Temple's bound by hand for the lowest Pᵉ level of charges −1, −1, +2 with masses 5, 1, 20

Particles 1, 2 and 3 have charges −1, −1, +2 and masses 5, 1, 20, and move in continuous space. With ħ = 1,
H = p₁²/10 + p₂²/2 + p₃²/40 − 2/r₁ − 2/r₂ + 1/r₁₂,
where r₁ and r₂ are measured from particle 3 and p₃ = −p₁ − p₂.
The Pᵉ sector has L = 1 and even parity. It has no s orbitals, so its continuum starts at E∞ = −2, the 2p energy of the pair (1, 3), whose reduced mass is 4. Enclose its lowest level E₁ with a single exponential, relative to the binding energy B = E∞ − E₁.

Bounds are rounded outwards (lower ones down, upper ones up). Gaps and the final percentages come from the printed numbers.

Removing the recoil. Particle 3's kinetic energy and a share of particle 1's attraction form a hydrogenic problem, with no s wave in this sector, so p₃²/40 − 0.4/r₁ ≥ −20 × 0.4²/8. That leaves an atom with a fixed centre:
H ≥ H′ = p₁²/10 + p₂²/2 − 1.6/r₁ − 2/r₂ + 1/r₁₂ − 0.4

The next level. Removing the positive term 1/r₁₂ lowers the first levels to −2.5 (2p2p), −20/9 (2p3p), −2.125 (2p4p) and −2.08 (2p5p). On 2p2p, 2p3p and 2p4p, r₁₂ has the matrix D ≈ [2.5904, −0.86335, −0.35820; −0.86335, 6.2907, −1.8685; −0.35820, −1.8685, 11.523], and by Cauchy–Schwarz 1/r₁₂ is at least the operator that is D⁻¹ on them and 0 elsewhere (Bazley's projection). Adding D⁻¹ to their energies gives [−2.089738, 0.063134, 0.022991; 0.063134, −2.045498, 0.030619; 0.022991, 0.030619, −2.032537], with eigenvalues −2.13453, −2.05807 and −1.97518. 2p5p and the higher states stay put, so, rounding down, E₂ ≥ −2.08. With no level in between, (H − E₁)(H + 2.08) ≥ 0, which is Temple's E₁ ≥ ⟨H⟩ − σ²/(−2.08 − ⟨H⟩) for a state with ⟨H⟩ < −2.08 and variance σ².

An uncorrelated function. Take φ = A exp(−4r₁ − 0.4r₂), with wⱼ = xⱼ + iyⱼ, A = w₁z₂ − z₁w₂ and θᵢ the angle at particle i:
Hφ/φ = −2.084 − 1.16/r₂ + 1/r₁₂ − 0.08 cos θ₃.
Here ⟨1/r₂⟩ = 0.2, ⟨1/r₁₂⟩ ≈ 0.198086 and ⟨cos θ₃⟩ = 0, so ⟨H⟩ ≈ −2.08400 − 0.23200 + 0.19809 = −2.11791, which rounds up to −2.1179. Also ⟨1/r₁₂²⟩ ≈ 0.0519057, ⟨1/r₂²⟩ = 4/75, ⟨1/(r₂r₁₂)⟩ ≈ 0.0521185, ⟨cos² θ₃⟩ = 0.2 and ⟨cos θ₃/r₁₂⟩ = 3020/483153. The covariances of 1/r₂, 1/r₁₂ and cos θ₃ are
[0.0133333, 0.0125013, 0; 0.0125013, 0.0126676, 0.00625061; 0, 0.00625061, 0.200000].
Weighted by the coefficients in Hφ/φ, the diagonal gives 0.017941 + 0.012668 + 0.001280 and the cross terms −0.030003, so σ² ≈ 0.001886. Subtracting 0.001886/0.0379 gives −2.1677 ≤ E₁ ≤ −2.1179.

A correlated function. Take φ = A exp(−4r₁ − 0.35r₂ − 0.05r₁₂):
Hφ/φ = −2.0658125 − 1.265/r₂ + 1.12/r₁₂ − 0.04 cos θ₁ − 0.0175 cos θ₂ − 0.07 cos θ₃.
Here ⟨1/r₂⟩ ≈ 0.199761, ⟨1/r₁₂⟩ ≈ 0.198327, ⟨cos θ₁⟩ ≈ 0.0866636, ⟨cos θ₂⟩ ≈ 0.990441 and ⟨cos θ₃⟩ ≈ 0.0123805, so ⟨H⟩ ≈ −2.0658125 − 0.2526977 + 0.2221262 − 0.0034665 − 0.0173327 − 0.0008666 = −2.1180498, which rounds up to −2.1180. The covariances of 1/r₂, 1/r₁₂, cos θ₁, cos θ₂ and cos θ₃ are
[0.013248, 0.012503, 0.0062514, −0.0016010, −2.0013e-5; 0.012503, 0.012749, −1.3575e-4, −0.0015514, 0.0062514; 0.0062514, −1.3575e-4, 0.19905, −7.7571e-4, −0.19629; −0.0016010, −0.0015514, −7.7571e-4, 5.1509e-4, −8.0051e-4; −2.0013e-5, 0.0062514, −0.19629, −8.0051e-4, 0.20015].
Weighted by the coefficients in Hφ/φ, the diagonal gives 0.02119978 + 0.01599235 + 0.00031848 + 0.00000016 + 0.00098074 and the cross terms −0.03687980, so σ² ≈ 0.001612. Subtracting 0.001612/0.038 gives −2.1605 ≤ E₁ ≤ −2.1180.

For scale, a separate calculation with 111 Hylleraas terms gives −2.12320140 ≤ E₁ ≤ −2.12320043, whose upper end gives B ≈ 0.123. These are several choices of exp(−αr₁ − βr₂ + γr₁₂), some tuned on a coarse grid:
choice | α, β, γ | E₁ ≤ | σ² | E₁ ≥ | gap/B
hydrogenic | 4, 0.9523…, 0 | −2.0225 | 0.0570 | none, as ⟨H⟩ > −2.08 | –
tuned for ⟨H⟩ at γ = 0 | 4, 0.5, 0 | −2.1224 | 0.002177 | −2.1738 | 0.42
tuned for Temple at γ = 0 | 4, 0.4, 0 | −2.1179 | 0.001886 | −2.1677 | 0.40
tuned for ⟨H⟩ | 4, 0.45, −0.05 | −2.1225 | 0.00203 | −2.1703 | 0.39
tuned for Temple | 4, 0.35, −0.05 | −2.1180 | 0.001612 | −2.1605 | 0.35
exact cusps | 4, 0.9523…, 5/12 | −2.09278 | 0.0515 | −6.13 | 33

One more term, ψ = (1 + t f) A exp(−4r₁ − 0.35r₂ − 0.05r₁₂), with t chosen for the lower bound:
f | t | E₁ ≤ | σ² | E₁ ≥ | gap/B
r₂² | 0.0028 | −2.1145 | 0.00154 | −2.1592 | 0.36
The table leaves out f = r₁₂, r₁₂², r₁r₂ cos θ₃, (r₁ − r₂)², r₁r₂, r₁, r₂ and (r₁₂ − r₂), each of which removes under 3% of the lower bound's error. For f = r₂², in Lehmann's form, E₁ ≥ −2.08 + ‖(H + 2.08)ψ‖²/⟨ψ|H + 2.08|ψ⟩ ≈ −2.08 − (0.003060 + 0.1562t + 5.197t²)/(0.03805 + 2.424t − 15.62t²), which at t = 0.0028 is at least −2.1592.

Measured from −2.12320043, that function's upper bound is 7.1% of B higher and its lower bound 29% lower, against 310% without repulsion. Bazley's small matrix itself gives E₁ ≥ −2.1346, which is 9.3% lower, and so beats every Temple bound from these one- and two-term functions.